Thermal correlation of the spin-½ Ising antiferromagnet in a tilted field on the chain at T = 4

The infinite chain has a site at each integer. Bonds join sites that differ by 1. Each site has Pauli matrices X, Y, Z, and H is the sum of ZᵢZⱼ over bonds and −2 Xᵢ − 2 Zᵢ over sites. Bound ⟨Z₁Z₂⟩, where spin 1 is on the site at 0 and spin 2 is on the site at 1, in any equilibrium state at temperature T = 4 that has all of H's symmetries.

Bounds are rounded outwards (lower ones down, upper ones up), unless marked "about". Gaps come from the printed numbers.

In equilibrium no local operator a can lower the free energy, which gives the energy–entropy balance ⟨a†[H,a]⟩/T ≥ ⟨a†a⟩ ln(⟨a†a⟩/⟨aa†⟩). The right side is convex, and so at least its tangent (1 + t)⟨a†a⟩ − c⟨aa†⟩ whenever c ≥ eᵗ.

Let spins 3 and 4 be those at positions −1 and 2. Then [H, X₁] = 2iY₁Z₂ + 2iY₁Z₃ − 4iY₁ and [H, Z₁] = 4iY₁, and so on. Symmetry, with complex conjugation, reduces the averages needed below to m₁ = ⟨Z₁Z₂⟩, m₂ = ⟨Z₁⟩, m₃ = ⟨X₁⟩, m₄ = ⟨Z₁Z₂Z₃⟩, m₅ = ⟨Z₂Z₃⟩, m₆ = ⟨X₁X₂⟩, m₇ = ⟨Y₁Y₂⟩, m₈ = ⟨X₁Z₂⟩ and m₉ = ⟨X₁Z₂Z₃⟩. Each inequality is scaled to whole numbers.

For a lower bound:
a = X₂ + iY₂ + Z₁X₂ + iZ₁Y₂ has ⟨a†a⟩ = 4 − 4m₁, ⟨aa†⟩ = 4 + 4m₁ + 8m₂ and ⟨a†[H,a]⟩ = −8 + 8m₂ + 16m₃ − 8m₄ + 8m₅, and with t = 1/2, c = 5/3 gives −2 + 19m₁ + 23m₂ + 6m₃ − 3m₄ + 3m₅ ≥ 0.
a = X₂ − X₁ − iY₁Z₂ + iZ₁Y₂ has ⟨a†a⟩ = 4 − 4m₁ − 4m₆ − 4m₇, ⟨aa†⟩ = 4 + 4m₁ − 4m₆ + 4m₇ and ⟨a†[H,a]⟩ = 8 − 16m₁ + 8m₅ − 8m₆ − 8m₇, and with t = 1, c = 11/4 gives 5 + 15m₁ + 2m₅ − 5m₆ + 17m₇ ≥ 0.
a = X₂ − iY₂ − Z₁X₂ + iZ₁Y₂ has ⟨a†a⟩ = 4 − 4m₁, ⟨aa†⟩ = 4 + 4m₁ − 8m₂ and ⟨a†[H,a]⟩ = 24 − 32m₁ − 8m₂ + 16m₃ + 8m₄ + 8m₅, and with t = 2, c = 15/2 gives 12 + 17m₁ − 31m₂ + 2m₃ + m₄ + m₅ ≥ 0.
Stationarity, ⟨[H, Y₁Z₂]⟩ = 0, gives 2m₁ + m₃ − 2m₇ − 2m₈ + m₉ = 0.
Stationarity, ⟨[H, Y₂]⟩ = 0, gives m₂ − m₃ + m₈ = 0.
Added with weights 7, 7, 9, 58, 117, these make 129 + 507m₁ − m₂ + m₃ − 12m₄ + 44m₅ − 35m₆ + 3m₇ + m₈ + 58m₉ ≥ 0. As no m exceeds 1 in size, m₁ ≥ −284/507, about −0.560.

For an upper bound:
a = X₂ + Z₂ has ⟨a†a⟩ = 2, ⟨aa†⟩ = 2 and ⟨a†[H,a]⟩ = −4m₁ + 4m₈, and with t = 0, c = 1 gives −m₁ + m₈ ≥ 0.
a = −iY₂ − Z₂ has ⟨a†a⟩ = 2 + 2m₃, ⟨aa†⟩ = 2 − 2m₃ and ⟨a†[H,a]⟩ = 8 − 4m₁ + 4m₂ + 8m₃, and with t = 1, c = 11/4 gives 7 − 2m₁ + 2m₂ − 15m₃ ≥ 0.
a = X₂ + iY₂ − Z₂ has ⟨a†a⟩ = 3 − 2m₂ − 2m₃, ⟨aa†⟩ = 3 + 2m₂ + 2m₃ and ⟨a†[H,a]⟩ = −16 − 8m₁ + 20m₂ + 12m₃ − 4m₈, and with t = −1, c = 3/8 gives −23 − 16m₁ + 46m₂ + 30m₃ − 8m₈ ≥ 0.
Stationarity, ⟨[H, Y₂]⟩ = 0, gives −m₂ + m₃ − m₈ = 0.
Added with weights 258, 23, 4, 227, these make 69 − 368m₁ + 3m₂ + 2m₃ − m₈ ≥ 0. As no m exceeds 1 in size, m₁ ≤ 75/368, about 0.204.

Imposing this for every a on k connected sites, at 12 equally spaced t up to ±1.375, with stationarity and positive density matrices on k + 1 sites, is a semidefinite program. Gaps are relative to the size of a 14-site cluster's uncertified −0.084.
k | shapes of k sites | unknown averages | m₁ ≥ | m₁ ≤ | gap | time
1 | 1 | 6 | −0.881 | 0.102 | 1170% | 0.06 s
2 | 1 | 20 | −0.216 | −0.007 | 249% | 0.1 s
3 | 1 | 63 | −0.116 | −0.062 | 64% | 2 s

At k = 3, the range is [−0.562, 0.781] without the balance inequalities, [−0.148, 0.057] with only the negative t, [−0.129, −0.050] with only the positive t, and [−0.121, −0.060] with four t up to ±1.125. Leaving out stationarity gives [−0.149, −0.036]. At other temperatures, with the t spaced to suit, it is [−0.051, −0.045] at T = 16, [−0.086, −0.065] at T = 8, [−0.101, −0.016] at T = 2 and [−0.030, 0.042] at T = 1.